Bazley against Temple for masses 1/2, 1 and 20 and charges −2, −1 and 4

In the 3D continuum (ħ = 1), three particles with masses 1/2, 1 and 20 and charges −2, −1 and 4 have
H = p₁² + p₂²/2 + p₃²/40 + 2/r₁₂ − 8/r₁₃ − 4/r₂₃.
E is the bottom of the spectrum at zero total momentum.

Final and intermediate bounds are rounded outwards (lower ones down, upper ones up), with the masses around a fixed centre rounded up. Gaps come from the printed bounds.

1. Bazley's projection. Since p₃² = (p₁ + p₂)² = p₁²/10 − p₂²/9 + (10/9)(0.9p₁ + p₂)², the kinetic energy is at least that of masses 0.499 and 1.01 around a fixed centre. Without 2/r₁₂ the ground state is exp(−3.992r₁₃ − 4.04r₂₃), at −15.968 − 8.08 = −24.048, and the next level is 6.06 higher. That alone gives E ≥ −24.048. The bare ground state has ⟨r₁₂⟩ = 3/7.984 + 3/8.08 − (3·3.992² + 7·3.992·4.04 + 3·4.04²)/(2·8.032³) ≤ 0.5448, so by Cauchy–Schwarz 2/r₁₂ is at least 2/0.5448 times its projector. That lifts this one state and leaves the next level where it is.
E ≥ −24.048 + min(2/0.5448, 6.06) ≥ −20.377. It also shows that H's second level is at least −17.988.

2. Unscreened exponents. For ψ = exp(−3.9r₁₃ − 3.81r₂₃),
Hψ/ψ = −23.2112025 − 0.005/r₁₃ + 0.0005/r₂₃ + 2/r₁₂ − 0.74295·cos θ, with θ the angle at 3.
1/r₁₃ has mean and standard deviation 3.9, and 1/r₂₃ has 3.81; cos θ has mean 0 and variance 1/3. These are independent. Particle 2's cloud has the potential 1/r − (3.81 + 1/r)e^(−7.62r), and ⟨1/r₁₂²⟩ = ∫k dk/((1 + k²/60.84)(1 + k²/58.0644))².
⟨1/r₁₂⟩ = 3.9·3.81·(3.9² + 3·3.9·3.81 + 3.81²)/7.71³ ≈ 2.408981
⟨1/r₁₂²⟩ = 2·14.859²·29.7261/0.6939² − 8·14.859⁴·ln(3.9/3.81)/0.6939³ ≈ 9.904380, so Var(1/r₁₂) ≈ 4.1012
⟨1/(r₁₂r₁₃)⟩ = 3.9²·3.81·11.52/7.71² ≈ 11.23047, so their covariance is about 1.8354
⟨1/(r₁₂r₂₃)⟩ = 3.81²·3.9·11.61/7.71² ≈ 11.05702, so their covariance is about 1.8788
⟨cos θ/r₁₂⟩ = 14.859²/7.71³ ≈ 0.48174
H's mean is −23.2112025 − 0.005·3.9 + 0.0005·3.81 + 2·2.408981, between −18.411 and −18.410, so E ≤ −18.410. Its variance, about (0.005·3.9)² + (0.0005·3.81)² + 0.74295²/3 + 4·4.1012 − 0.02·1.8354 + 0.002·1.8788 − 2.9718·0.48174, is at most 15.13.
Temple's inequality, mean − variance/(second level − mean), gives E ≥ −18.411 − 15.13/(18.410 − 17.988) ≥ −54.265.

3. Screened exponents. For ψ = exp(−3.7r₁₃ − 3r₂₃),
Hψ/ψ = −18.75725 − 0.415/r₁₃ − 0.85/r₂₃ + 2/r₁₂ − 0.555·cos θ.
1/r₁₃ has mean and standard deviation 3.7, and 1/r₂₃ has 3.
⟨1/r₁₂⟩ = 3.7·3·(3.7² + 3·3.7·3 + 3²)/6.7³ ≈ 2.0663745
⟨1/r₁₂²⟩ = 2·11.1²·22.69/4.69² − 8·11.1⁴·ln(3.7/3)/4.69³ ≈ 7.3032211, so Var(1/r₁₂) ≈ 3.0333
⟨1/(r₁₂r₁₃)⟩ = 3.7²·3·9.7/6.7² ≈ 8.8745600, so their covariance is about 1.2290
⟨1/(r₁₂r₂₃)⟩ = 3²·3.7·10.4/6.7² ≈ 7.7148585, so their covariance is about 1.5157
⟨cos θ/r₁₂⟩ = 11.1²/6.7³ ≈ 0.40966
H's mean is −18.75725 − 0.415·3.7 − 0.85·3 + 2·2.0663745, between −18.711 and −18.710, so E ≤ −18.710. Its variance, about (0.415·3.7)² + (0.85·3)² + 0.555²/3 + 4·3.0333 − 1.66·1.2290 − 3.4·1.5157 − 2.22·0.40966, is at most 13.00.
Temple's inequality gives E ≥ −18.711 − 13.00/(18.710 − 17.988) ≥ −36.717.

4. Retuned exponents, aimed at Temple's bound. For ψ = exp(−3.76r₁₃ − 3.2r₂₃),
Hψ/ψ = −19.86704 − 0.292/r₁₃ − 0.64/r₂₃ + 2/r₁₂ − 0.6016·cos θ.
1/r₁₃ has mean and standard deviation 3.76, and 1/r₂₃ has 3.2.
⟨1/r₁₂⟩ = 3.76·3.2·(3.76² + 3·3.76·3.2 + 3.2²)/6.96³ ≈ 2.15812
⟨1/r₁₂²⟩ = 2·12.032²·24.3776/3.8976² − 8·12.032⁴·ln(3.76/3.2)/3.8976³ ≈ 7.95908, so Var(1/r₁₂) ≈ 3.3016
⟨1/(r₁₂r₁₃)⟩ = 3.76²·3.2·10.16/6.96² ≈ 9.48857, so their covariance is about 1.3740
⟨1/(r₁₂r₂₃)⟩ = 3.2²·3.76·10.72/6.96² ≈ 8.52048, so their covariance is about 1.6145
⟨cos θ/r₁₂⟩ = 12.032²/6.96³ ≈ 0.42939
H's mean is −19.86704 − 0.292·3.76 − 0.64·3.2 + 2·2.15812, between −18.697 and −18.696, so E ≤ −18.696. Its variance, about (0.292·3.76)² + (0.64·3.2)² + 0.6016²/3 + 4·3.3016 − 1.168·1.3740 − 2.56·1.6145 − 2.4064·0.42939, is at most 11.96.
Temple's inequality gives E ≥ −18.697 − 11.96/(18.696 − 17.988) ≥ −35.590.

Result: −20.377 ≤ E ≤ −18.710. Relative to the trial state's total binding, 18.710, the gaps are 28.5% (no repulsion), 8.9% (Bazley), 190% (Temple, unscreened exponents), 96.2% (Temple, screened exponents) and 90.2% (Temple, retuned exponents). A large basis gives −18.846 (uncertified), 1.531 above the lower bound and 0.136 below the upper. By Eckart's inequality, the ground state's weight in exp(−3.7r₁₃ − 3r₂₃) is at least (18.710 − 17.988)/(20.377 − 17.988) ≥ 0.30.

Second case. Three particles with masses 1/2, 1 and 20 and charges −3/2, −1 and 4 have
H = p₁² + p₂²/2 + p₃²/40 + 3/(2r₁₂) − 6/r₁₃ − 4/r₂₃.

1. Bazley's projection. Since p₃² = (p₁ + p₂)² = −p₁²/2 + p₂²/3 + (2/3)((3/2)p₁ + p₂)², the kinetic energy is at least that of masses 0.507 and 0.984 around a fixed centre. Without 3/(2r₁₂) the ground state is exp(−3.042r₁₃ − 3.936r₂₃), at −9.126 − 7.872 = −16.998, and the next level is 5.904 higher. That alone gives E ≥ −16.998. The bare ground state has ⟨r₁₂⟩ = 3/6.084 + 3/7.872 − (3·3.042² + 7·3.042·3.936 + 3·3.936²)/(2·6.978³) ≤ 0.6417, so by Cauchy–Schwarz 3/(2r₁₂) is at least (3/2)/0.6417 times its projector.
E ≥ −16.998 + min((3/2)/0.6417, 5.904) ≥ −14.661. It also shows that H's second level is at least −11.094.

2. Unscreened exponents. For ψ = exp(−2.93r₁₃ − 3.81r₂₃),
Hψ/ψ = −16.420475 + 0.0065/r₁₃ + 0.0005/r₂₃ + 3/(2r₁₂) − 0.558165·cos θ, with θ the angle at 3.
1/r₁₃ has mean and standard deviation 2.93, and 1/r₂₃ has 3.81; cos θ has mean 0 and variance 1/3. These are independent. Particle 2's cloud has the potential 1/r − (3.81 + 1/r)e^(−7.62r), and ⟨1/r₁₂²⟩ = ∫k dk/((1 + k²/34.3396)(1 + k²/58.0644))².
⟨1/r₁₂⟩ = 2.93·3.81·(2.93² + 3·2.93·3.81 + 3.81²)/6.74³ ≈ 2.06329
⟨1/r₁₂²⟩ = 2·11.1633²·23.101/5.9312² − 8·11.1633⁴·ln(3.81/2.93)/5.9312³ ≈ 7.29033, so Var(1/r₁₂) ≈ 3.0332
⟨1/(r₁₂r₁₃)⟩ = 2.93²·3.81·10.55/6.74² ≈ 7.59614, so their covariance is about 1.5507
⟨1/(r₁₂r₂₃)⟩ = 3.81²·2.93·9.67/6.74² ≈ 9.05366, so their covariance is about 1.1925
⟨cos θ/r₁₂⟩ = 11.1633²/6.74³ ≈ 0.40701
H's mean is −16.420475 + 0.0065·2.93 + 0.0005·3.81 + (3/2)·2.06329, between −13.305 and −13.304, so E ≤ −13.304. Its variance, about (0.0065·2.93)² + (0.0005·3.81)² + 0.558165²/3 + (9/4)·3.0332 + 0.0195·1.5507 + 0.0015·1.1925 − 1.674495·0.40701, is at most 6.280.
Temple's inequality, mean − variance/(second level − mean), gives E ≥ −13.305 − 6.280/(13.304 − 11.094) ≥ −16.147.

3. Screened exponents. For ψ = exp(−2.6r₁₃ − 3.5r₂₃),
Hψ/ψ = −13.36025 − 0.67/r₁₃ − 0.325/r₂₃ + 3/(2r₁₂) − 0.455·cos θ.
1/r₁₃ has mean and standard deviation 2.6, and 1/r₂₃ has 3.5.
⟨1/r₁₂⟩ = 2.6·3.5·(2.6² + 3·2.6·3.5 + 3.5²)/6.1³ ≈ 1.856636
⟨1/r₁₂²⟩ = 2·9.1²·19.01/5.49² − 8·9.1⁴·ln(3.5/2.6)/5.49³ ≈ 5.908687, so Var(1/r₁₂) ≈ 2.4616
⟨1/(r₁₂r₁₃)⟩ = 2.6²·3.5·9.6/6.1² ≈ 6.104166, so their covariance is about 1.2769
⟨1/(r₁₂r₂₃)⟩ = 3.5²·2.6·8.7/6.1² ≈ 7.446788, so their covariance is about 0.94856
⟨cos θ/r₁₂⟩ = 9.1²/6.1³ ≈ 0.36483
H's mean is −13.36025 − 0.67·2.6 − 0.325·3.5 + (3/2)·1.856636, between −13.455 and −13.454, so E ≤ −13.454. Its variance, about (0.67·2.6)² + (0.325·3.5)² + 0.455²/3 + (9/4)·2.4616 − 2.01·1.2769 − 0.975·0.94856 − 1.365·0.36483, is at most 5.947.
Temple's inequality gives E ≥ −13.455 − 5.947/(13.454 − 11.094) ≥ −15.975.

4. Retuned exponents, aimed at Temple's bound. For ψ = exp(−2.76r₁₃ − 3.67r₂₃),
Hψ/ψ = −14.8792125 − 0.342/r₁₃ − 0.1465/r₂₃ + 3/(2r₁₂) − 0.50646·cos θ.
1/r₁₃ has mean and standard deviation 2.76, and 1/r₂₃ has 3.67.
⟨1/r₁₂⟩ = 2.76·3.67·(2.76² + 3·2.76·3.67 + 3.67²)/6.43³ ≈ 1.96124
⟨1/r₁₂²⟩ = 2·10.1292²·21.0865/5.8513² − 8·10.1292⁴·ln(3.67/2.76)/5.8513³ ≈ 6.59096, so Var(1/r₁₂) ≈ 2.7445
⟨1/(r₁₂r₁₃)⟩ = 2.76²·3.67·10.1/6.43² ≈ 6.82942, so their covariance is about 1.4164
⟨1/(r₁₂r₂₃)⟩ = 3.67²·2.76·9.19/6.43² ≈ 8.26294, so their covariance is about 1.0652
⟨cos θ/r₁₂⟩ = 10.1292²/6.43³ ≈ 0.38594
H's mean is −14.8792125 − 0.342·2.76 − 0.1465·3.67 + (3/2)·1.96124, between −13.419 and −13.418, so E ≤ −13.418. Its variance, about (0.342·2.76)² + (0.1465·3.67)² + 0.50646²/3 + (9/4)·2.7445 − 1.026·1.4164 − 0.4395·1.0652 − 1.51938·0.38594, is at most 4.933.
Temple's inequality gives E ≥ −13.419 − 4.933/(13.418 − 11.094) ≥ −15.542.

Result: −14.661 ≤ E ≤ −13.454. Relative to the trial state's total binding, 13.454, the gaps are 26.3% (no repulsion), 9.0% (Bazley), 20.0% (Temple, unscreened exponents), 18.7% (Temple, screened exponents) and 15.5% (Temple, retuned exponents). A large basis gives −13.523 (uncertified). By Eckart's inequality, the ground state's weight in exp(−2.6r₁₃ − 3.5r₂₃) is at least (13.454 − 11.094)/(14.661 − 11.094) ≥ 0.66.